The vertical singlet–triplet gap of BAs, by partitioning

BAs has a bond of 1.85 Å, with z pointing from B to As. Ĥ is the Coulomb Hamiltonian of 8 electrons (30 more are frozen) in 8 orbitals: 8σ² 9σ² 4π³ 10σ¹ of Hartree–Fock (ROHF) in cc-pVTZ, and the 3 virtual combinations closest to the STO-3G space. Its rounded integrals define a finite-basis problem, not the continuum one. Energies are in mEh, with totals counted from E(ROHF) = −2258.809 Eh. The spin-averaged Fock levels are 8σ −795 (69% on As), 9σ −474 (71% on As), 4π −320/−186, 10σ −190 (90% on B), 5π 177/190 and 11σ 509 (51% on As). Percentages are uncertified weights of orbitals on atoms and, below, of vectors in excitations i → a of the ROHF determinant (only the largest are listed). The active orbitals are then relaxed to minimize the mean energy of the two states below (CASSCF), and keep their names.

Bound G = E(triplet) − E(singlet) between the lowest states of each spin in these orbitals (labels in C₂v), from growing sets of perturbatively selected configurations. Bounds are rounded outwards. Widths are taken from the printed bounds; other table entries, intermediate steps and diagnostics use unrounded values.

As an exception, the bounds on G come from the printed bounds on the two energies. The Ritz bound U is rounded up.

Each set starts from the heaviest configuration in its spin's lowest state, as found by an untimed diagonalization. The kept configurations give a Ritz bound U, with residual r. Replacing Ĥ's block among the others by anything smaller gives a lower bound, as a small Schur complement. Two choices are a flat floor q, and a scaled diagonal U + κ(D − U), with D each configuration's mean energy. The best q and κ are found from that whole block, and proved by Cholesky factorizations. For small r, the scaled bound is usually about U − e₂/κ, where e₂ = Σr²/(D − U) is the second-order correction.

The singlet (432 ¹B₂ states) starts from ROHF's occupations. Its largest second-order terms are 32.7 (4π² → 5π²), 17.1 (9σ 4π → 5π 11σ) and 6.56 (9σ² → 5π²). With a residual norm of 264.49 and q = 97, the flat bound is 59.10 − √(37.90² + 264.49²) ≈ −208.1.
kept | ms | U | ‖r‖ | q | flat bound | e₂ | κ | scaled bound | state that limits κ
1 | 43 | 21.3 | 264 | 97 | −208.1 | 95.8 | 0.24 | −165.1 | 68% 4π → 5π
4 | 47 | −4.0 | 217 | 110 | −173.5 | 54.0 | 0.32 | −120.1 | 55% 4π → 5π
14 | 44 | −22.9 | 194 | 179 | −143.2 | 37.1 | 0.41 | −99.8 | 54% 9σ → 10σ
41 | 41 | −50.1 | 105 | 196 | −144.0 | 8.48 | 0.51 | −72.8 | 48% 9σ → 10σ
94 | 50 | −56.1 | 65.3 | 198 | −122.7 | 2.63 | 0.56 | −61.5 | 42% 4π → 5π
194 | 83 | −58.31 | 31.7 | 214 | −65.01 | 0.526 | 0.60 | −59.25 | 29% 4π → 5π
With 94 kept, the scaled bound is 2.6 under the uncertified −58.874, and the flat one 64. Plain U − e₂ is no bound: with 4 kept it gives −58.0, above that −58.874.

The triplet (592 ³B₂ states) starts from ROHF's occupations. Its largest second-order terms are 34.2 (4π² → 5π²), 18.2 (9σ 4π → 5π 11σ) and 6.59 (9σ 4π → 10σ 5π). With a residual norm of 263.74 and q = 70, the flat bound is 36.12 − √(33.88² + 263.74²) ≈ −229.8.
kept | ms | U | ‖r‖ | q | flat bound | e₂ | κ | scaled bound | state that limits κ
1 | 82 | 2.3 | 264 | 70 | −229.8 | 98.0 | 0.25 | −183.0 | 43% 9σ → 10σ
5 | 89 | −23.2 | 215 | 81 | −195.1 | 53.3 | 0.30 | −143.1 | 47% 9σ → 10σ
17 | 83 | −33.0 | 199 | 106 | −176.0 | 42.0 | 0.35 | −127.0 | 58% 9σ → 10σ
52 | 81 | −61.4 | 123 | 140 | −197.9 | 12.0 | 0.48 | −98.1 | 50% 9σ → 10σ
123 | 94 | −71.1 | 62.6 | 156 | −126.2 | 2.52 | 0.58 | −75.9 | 29% 4π → 5π
266 | 160 | −72.8 | 35.8 | 376 | −76.2 | 0.729 | 0.61 | −74.2 | 43% 9σ 4π → 10σ 5π
With 123 kept, the scaled bound is 2.2 under the uncertified −73.666, and the flat one 53. Plain U − e₂ is no bound: with 52 kept it gives −73.4, above that −73.666. Ignoring the signs outside the kept 123, as Gershgorin's discs do, would cut κ from 0.58 to −0.28.

Factorizations show that no other symmetry of either spin in this space falls below its bound. Row by row, with the better lower bound, G lies in [−204.3, 167.4], [−139.1, 96.9], [−104.1, 66.8], [−48.0, 11.4], [−19.8, −9.6] and [−15.89, −13.55]. The last is [−0.433, −0.368] eV, with a width of 16% of the uncertified |G| = 14.79 mEh. In this space the triplet is lower, as row 5 is the first to show.

Varying B–As, with new orbitals and about 45% kept:
B–As | singlet | energy | triplet | energy | G
1.60 Å | ¹A₁, 60% 10σ → 4π | [−34.0, −32.6] | ³B₂, 92% ROHF's occupations | [−25.25, −24.41] | [7.35, 9.59]
1.85 Å | ¹B₂, 87% ROHF's occupations | [−59.25, −58.31] | ³B₂, 89% ROHF's occupations | [−74.2, −72.8] | [−15.89, −13.55]
2.20 Å | ¹B₂, 79% ROHF's occupations | [−36.1, −34.7] | ³B₂, 82% ROHF's occupations | [−51.0, −48.3] | [−16.3, −12.2]
2.50 Å | ¹B₂, 66% ROHF's occupations | [2.2, 5.1] | ³A₂, 80% 4π → 10σ | [−33.6, −31.3] | [−38.7, −33.5]
3.00 Å | ¹A₂, 55% 4π → 10σ | [37.72, 38.02] | ³A₂, 53% 4π → 10σ | [−7.73, −7.56] | [−45.75, −45.28]

So G has opposite signs at 1.60 Å and 1.85 Å.